Testing second-order perturbation theory for a linear rotor in an axial field

(a) A linear rotor has H = L² + V with V = 3 cos θ − cos²θ, in units of its rotational constant. E₀ is its lowest energy. Let C be the energy through second order in P = V. First order is too high and the second-order term is negative, which suggests E₀ ≥ C. Prove or refute this.
(b) As in (a), with V = 3 cos θ − 2 cos²θ.

Bounds are rounded outwards (lower ones down, upper ones up), and in the proof C is rounded towards E₀. Gaps and percentages come from the rounded numbers as printed.

(a) The ground state has no node, so work among functions of θ alone. Here ∇²ψ = ψ″ + ψ′ cot θ, with weight sin θ. With c = cos θ ∈ [−1, 1], V = 3c − c².

Without P = 3c − c² the state is φ = 1, at energy 0. Averaging over the normalized measure, ⟨cⁿ⁺²⟩/⟨cⁿ⟩ = (n + 1)/(n + 3) and odd moments vanish, so ⟨c²⟩ = 1/3 and ⟨c⁴⟩ = 1/5. Then the first order is ⟨−c² + 3c⟩ = −1/3. The correction gφ solves −∇²g = c² − 3c − 1/3, and matching powers gives g = c²/6 − 3c/2. The second order is
  ⟨g(P + 1/3)⟩ = ⟨−c⁴/6 + 2c³ − 40c²/9 − c/2⟩ = −1/30 − 40/27 = −409/270
so C = −1/3 − 409/270 = −499/270 < −1.848.

For real W(θ), integrating ‖ψ′ + Wψ‖² by parts gives H = A†A + U, with A = d/dθ + W and U = V + div W − W², where div W = W′ + W cot θ. As A†A ≥ 0, E₀ ≥ inf U, and a number lies under U if the difference can be written with no negative term. With W = a sin θ, U = (a² − 1)c² + (2a + 3)c − a², and inf U is largest near a = −1.20. For W = −(5/4) sin θ,
  div W = −5c/2 and W² = 25/16 − 25c²/16
  U = 9c²/16 + c/2 − 25/16
  U + 67/40 = 9c²/16 + c/2 + 9/80 = (9/16)(c + 4/9)² + 1/720 ≥ 0
so E₀ ≥ −67/40 = −1.675. That exceeds C, so the claim is true here.

Upper bound. The mean energy of any trial state is at least E₀. Take ψ = 1 − c, so that ψ′ = sin θ. Averaging over the normalized measure, ⟨cⁿ⁺²⟩/⟨cⁿ⟩ = (n + 1)/(n + 3) and odd moments vanish, so ⟨c²⟩ = 1/3 and ⟨c⁴⟩ = 1/5. Then
  norm = ⟨c² − 2c + 1⟩ = 1/3 + 1 = 4/3
  kinetic = ⟨−c² + 1⟩ = −1/3 + 1 = 2/3
  potential = ⟨−c⁴ + 5c³ − 7c² + 3c⟩ = −1/5 − 7/3 = −38/15
and E₀ ≤ (2/3 − 38/15)/(4/3) = −7/5 = −1.4.

A more flexible state does better. Take ψ = 1 − 5c/3 + c², so that ψ′ = (5/3 − 2c) sin θ. With ⟨c⁶⟩ = 1/7 as well,
  norm = ⟨c⁴ − 10c³/3 + 43c²/9 − 10c/3 + 1⟩ = 1/5 + 43/27 + 1 = 377/135
  kinetic = ⟨−4c⁴ + 20c³/3 + 11c²/9 − 20c/3 + 25/9⟩ = −4/5 + 11/27 + 25/9 = 322/135
  potential = ⟨−c⁶ + 19c⁵/3 − 133c⁴/9 + 53c³/3 − 11c² + 3c⟩ = −1/7 − 133/45 − 11/3 = −2131/315
and E₀ ≤ (322/135 − 2131/315)/(377/135) = −4139/2639 < −1.568.

So −1.675 ≤ E₀ ≤ −1.568, a gap of 4.4% of the zero-point energy (2.41). Numerically (uncertified) E₀ ≈ −1.5852. On the same scale the lower bound misses it by 3.7%, and the upper bounds −1.400 and −1.568 by 7.7% and 0.71%. C ≈ −1.8481 lies below the numerical E₀ by 11% of that scale.

(b) With c = cos θ ∈ [−1, 1], V = 3c − 2c².

Without P = 3c − 2c² the state is φ = 1, at energy 0. Averaging over the normalized measure, ⟨cⁿ⁺²⟩/⟨cⁿ⟩ = (n + 1)/(n + 3) and odd moments vanish, so ⟨c²⟩ = 1/3 and ⟨c⁴⟩ = 1/5. Then the first order is ⟨−2c² + 3c⟩ = −2/3. The correction gφ solves −∇²g = 2c² − 3c − 2/3, and matching powers gives g = c²/3 − 3c/2. The second order is
  ⟨g(P + 2/3)⟩ = ⟨−2c⁴/3 + 4c³ − 77c²/18 − c⟩ = −2/15 − 77/54 = −421/270
so C = −2/3 − 421/270 = −601/270 < −2.225.

With W = a sin θ, U = (a² − 2)c² + (2a + 3)c − a², and inf U is largest near a = −1.44. For W = −(29/20) sin θ,
  div W = −29c/10 and W² = 841/400 − 841c²/400
  U = 41c²/400 + c/10 − 841/400
  U + 851/400 = 41c²/400 + c/10 + 1/40 = (41/400)(c + 20/41)² + 1/1640 ≥ 0
so E₀ ≥ −851/400 > −2.128. That exceeds C, so the claim is true here.

Upper bound. Take ψ = 1 − c, so that ψ′ = sin θ. Averaging over the normalized measure, ⟨cⁿ⁺²⟩/⟨cⁿ⟩ = (n + 1)/(n + 3) and odd moments vanish, so ⟨c²⟩ = 1/3 and ⟨c⁴⟩ = 1/5. Then
  norm = ⟨c² − 2c + 1⟩ = 1/3 + 1 = 4/3
  kinetic = ⟨−c² + 1⟩ = −1/3 + 1 = 2/3
  potential = ⟨−2c⁴ + 7c³ − 8c² + 3c⟩ = −2/5 − 8/3 = −46/15
and E₀ ≤ (2/3 − 46/15)/(4/3) = −9/5 = −1.8.

A more flexible state does better. Take ψ = 1 − 2c + 3c²/2, so that ψ′ = (2 − 3c) sin θ. With ⟨c⁶⟩ = 1/7 as well,
  norm = ⟨9c⁴/4 − 6c³ + 7c² − 4c + 1⟩ = 9/20 + 7/3 + 1 = 227/60
  kinetic = ⟨−9c⁴ + 12c³ + 5c² − 12c + 4⟩ = −9/5 + 5/3 + 4 = 58/15
  potential = ⟨−9c⁶/2 + 75c⁵/4 − 32c⁴ + 29c³ − 14c² + 3c⟩ = −9/14 − 32/5 − 14/3 = −2459/210
and E₀ ≤ (58/15 − 2459/210)/(227/60) = −3294/1589 < −2.073.

So −2.128 ≤ E₀ ≤ −2.073, a gap of 1.9% of the zero-point energy (2.89). Numerically (uncertified) E₀ ≈ −2.1129. On the same scale the lower bound misses it by 0.52%, and the upper bounds −1.800 and −2.073 by 11% and 1.4%. C ≈ −2.2259 lies below the numerical E₀ by 3.9% of that scale.